A sum of squares for an Ising model with Dzyaloshinskii–Moriya terms on an infinite comb

Each site has a spin ½ with Pauli matrices X, Y, Z, and a string is a product of these. H is the sum of h over all shifts of the site numbers by multiples of 2. Enclose the ground-state energy per cell, e₀, for
  (a) h = 2Z₁Z₂ + 2Z₁Z₃ + 2X₁Z₂ − 2Z₁X₂ + X₁Z₃ − Z₁X₃
  (b) h = −3Z₁Z₂ − 3Z₁Z₃ + 2X₁Z₂ − 2Z₁X₂ + 2X₁Z₃ − 2Z₁X₃

Bounds are rounded outwards (lower ones down, upper ones up). Unless stated otherwise, percentages come from the rounded numbers as printed.

(a) Giving each term its own lowest eigenvalue, e₀ ≥ −10. The aim is to write the energy as a constant plus squares A†A, whose means cannot be negative. H is unchanged by shifts. Average the ground state over them, and write ≃ between operators that then have equal means. In A†A, two strings with real coefficients leave a cross term only if they commute, and a relative factor i reverses that. Take
  A₁ = Z₁Z₃ + Z₁X₂ + iY₁ + iY₁X₂Z₃
    A₁†A₁ = 4 + 4X₂Z₃ + 4X₁Z₃ + 4X₁X₂
  A₂ = 6 + 5Z₃Z₄ + 5X₃Z₄ − 3iY₄ − 3iZ₁Y₃Z₄
    A₂†A₂ = 104 + 60Z₃Z₄ + 60X₃Z₄ − 30Z₃X₄ − 30Z₁X₃ − 30X₃X₄ + 30Z₁Z₃ ≃ 104 + 60Z₁Z₂ + 60X₁Z₂ − 30Z₁X₂ − 30Z₁X₃ − 30X₁X₂ + 30Z₁Z₃
  A₃ = 1 + Z₁Z₃ − Z₁X₂ − X₂Z₃
    A₃² = 4 + 4Z₁Z₃ − 4Z₁X₂ − 4X₂Z₃
Let W = 15A₁†A₁ + 2A₂†A₂ + 15A₃², and compare it with the energy term by term:
operator | coefficient in W | in 60h
Z₁Z₂ | 2·60 = 120 | 120
Z₁Z₃ | 2·30 + 15·4 = 120 | 120
X₁Z₂ | 2·60 = 120 | 120
Z₁X₂ | 2·(−30) + 15·(−4) = −120 | −120
X₁Z₃ | 15·4 = 60 | 60
Z₁X₃ | 2·(−30) = −60 | −60
X₂Z₃ | 15·4 + 15·(−4) = 0 | 0
X₁X₂ | 15·4 + 2·(−30) = 0 | 0
1 | 15·4 + 2·104 + 15·4 = 328 | 0
So 60h ≃ W − 328. As ⟨W⟩ ≥ 0, e₀ ≥ −82/15 ≥ −5.4667.

For an upper bound, take these blocks side by side (unnormalized, with Z = 1 on ↑), repeated every four sites:
  |↑↑⟩ + |↑↓⟩ − 6|↓↑⟩ + 3|↓↓⟩ on sites 1 and 2, with ⟨X₁⟩ = −6/47, ⟨Z₁⟩ = −43/47, ⟨X₁Z₂⟩ = −18/47, ⟨Z₁X₂⟩ = 38/47, ⟨Z₁Z₂⟩ = −27/47
  3|↑↑⟩ + 6|↑↓⟩ − |↓↑⟩ + |↓↓⟩ on sites 3 and 4, with ⟨X₃⟩ = 6/47, ⟨Z₃⟩ = 43/47, ⟨X₃Z₄⟩ = −18/47, ⟨Z₃X₄⟩ = 38/47, ⟨Z₃Z₄⟩ = −27/47
A term's mean is the product of its parts' means in the blocks. The terms of h and of its shift by 2 give e₀ ≤ [2·(−27/47) + 2·(−43/47)·(43/47) + 2·(−18/47) − 2·(38/47) + (−6/47)·(43/47) − (−43/47)·(6/47) + 2·(−27/47) + 2·(43/47)·(−43/47) + 2·(−18/47) − 2·(38/47) + (6/47)·(−43/47) − (43/47)·(−6/47)]/2 ≤ −5.2059.

Hence −5.4667 ≤ e₀ ≤ −5.2059, a gap of 5.0% of the trial energy's depth below the spectrum's mean (at 0). A ring of 12 sites gives −5.289 (uncertified). Of the unrounded lower bound's slack in that ring, in shares rounded to add up, the squares in turn hold 55%, 39%, 6%.

(b) Term by term, e₀ ≥ −14. Average as before. Take
  A₁ = 4 + iY₃Z₄Z₅ − 2Z₁X₄ + 2Y₃Y₄ + Z₁Z₅ − 3Z₄Z₅
    A₁†A₁ = 35 − 16Z₁X₄ + 16Y₃Y₄ + 8Z₁Z₅ − 24Z₄Z₅ − 8X₄Z₅ − 6Z₁Z₄ ≃ 35 − 16Z₁X₄ + 16Y₁Y₂ + 8Z₁Z₅ − 24Z₂Z₃ − 8X₂Z₃ − 6Z₁Z₄
  A₂ = 2Z₁ − 6X₃ − 2Z₄ − 2Z₅ − 2iZ₁Y₃ − 2iY₃X₄ − 3iY₃Z₄ − iY₃Z₅
    A₂†A₂ = 66 − 24Z₁X₃ + 4Z₁Z₄ − 4Z₁Z₅ + 24X₃Z₄ + 24X₃Z₅ − 24Z₁Z₃ − 24Z₃X₄ − 36Z₃Z₄ − 12Z₃Z₅ + 14Z₄Z₅ − 8Y₃Y₄ + 8Z₁X₄ + 4X₄Z₅ ≃ 66 − 24Z₁X₃ + 4Z₁Z₄ − 4Z₁Z₅ + 24X₁Z₂ + 24X₁Z₃ − 36Z₁Z₃ − 24Z₁X₂ − 36Z₁Z₂ + 14Z₂Z₃ − 8Y₁Y₂ + 8Z₁X₄ + 4X₂Z₃
Let W = A₁†A₁ + 2A₂†A₂:
operator | in W | in 24h
Z₁Z₂ | 2·(−36) = −72 | −72
Z₁Z₃ | 2·(−36) = −72 | −72
X₁Z₂ | 2·24 = 48 | 48
Z₁X₂ | 2·(−24) = −48 | −48
X₁Z₃ | 2·24 = 48 | 48
Z₁X₃ | 2·(−24) = −48 | −48
Z₁X₄ | −16 + 2·8 = 0 | 0
Y₁Y₂ | 16 + 2·(−8) = 0 | 0
Z₁Z₅ | 8 + 2·(−4) = 0 | 0
Z₂Z₃ | −24 + 2·14 = 4 | 0
X₂Z₃ | −8 + 2·4 = 0 | 0
Z₁Z₄ | −6 + 2·4 = 2 | 0
1 | 35 + 2·66 = 167 | 0
So 24h ≃ W − 167 − 4Z₂Z₃ − 2Z₁Z₄. As ⟨W⟩ ≥ 0 and no string's mean exceeds 1 in size, e₀ ≥ (−167 − 4 − 2)/24 = −173/24 ≥ −7.2084.

For an upper bound, take the state, repeated every two sites:
  7|↑↑⟩ + 2|↑↓⟩ − |↓↑⟩ on sites 1 and 2, with ⟨X₁⟩ = ⟨X₁Z₂⟩ = −7/27, ⟨Z₁⟩ = 26/27, ⟨Z₁X₂⟩ = 14/27, ⟨Z₁Z₂⟩ = 22/27
This gives ⟨h⟩ = −3·(22/27) − 3·(26/27)·(26/27) + 2·(−7/27) − 2·(14/27) + 2·(−7/27)·(26/27) − 2·(26/27)·(−7/27) = −1648/243 ≤ −6.7818.

Hence −7.2084 ≤ e₀ ≤ −6.7818, a gap of 6.3% of the trial energy's depth below the spectrum's mean (at 0). A ring of 12 sites gives −6.882. The squares hold 35%, 46%, and the leftover terms 19%.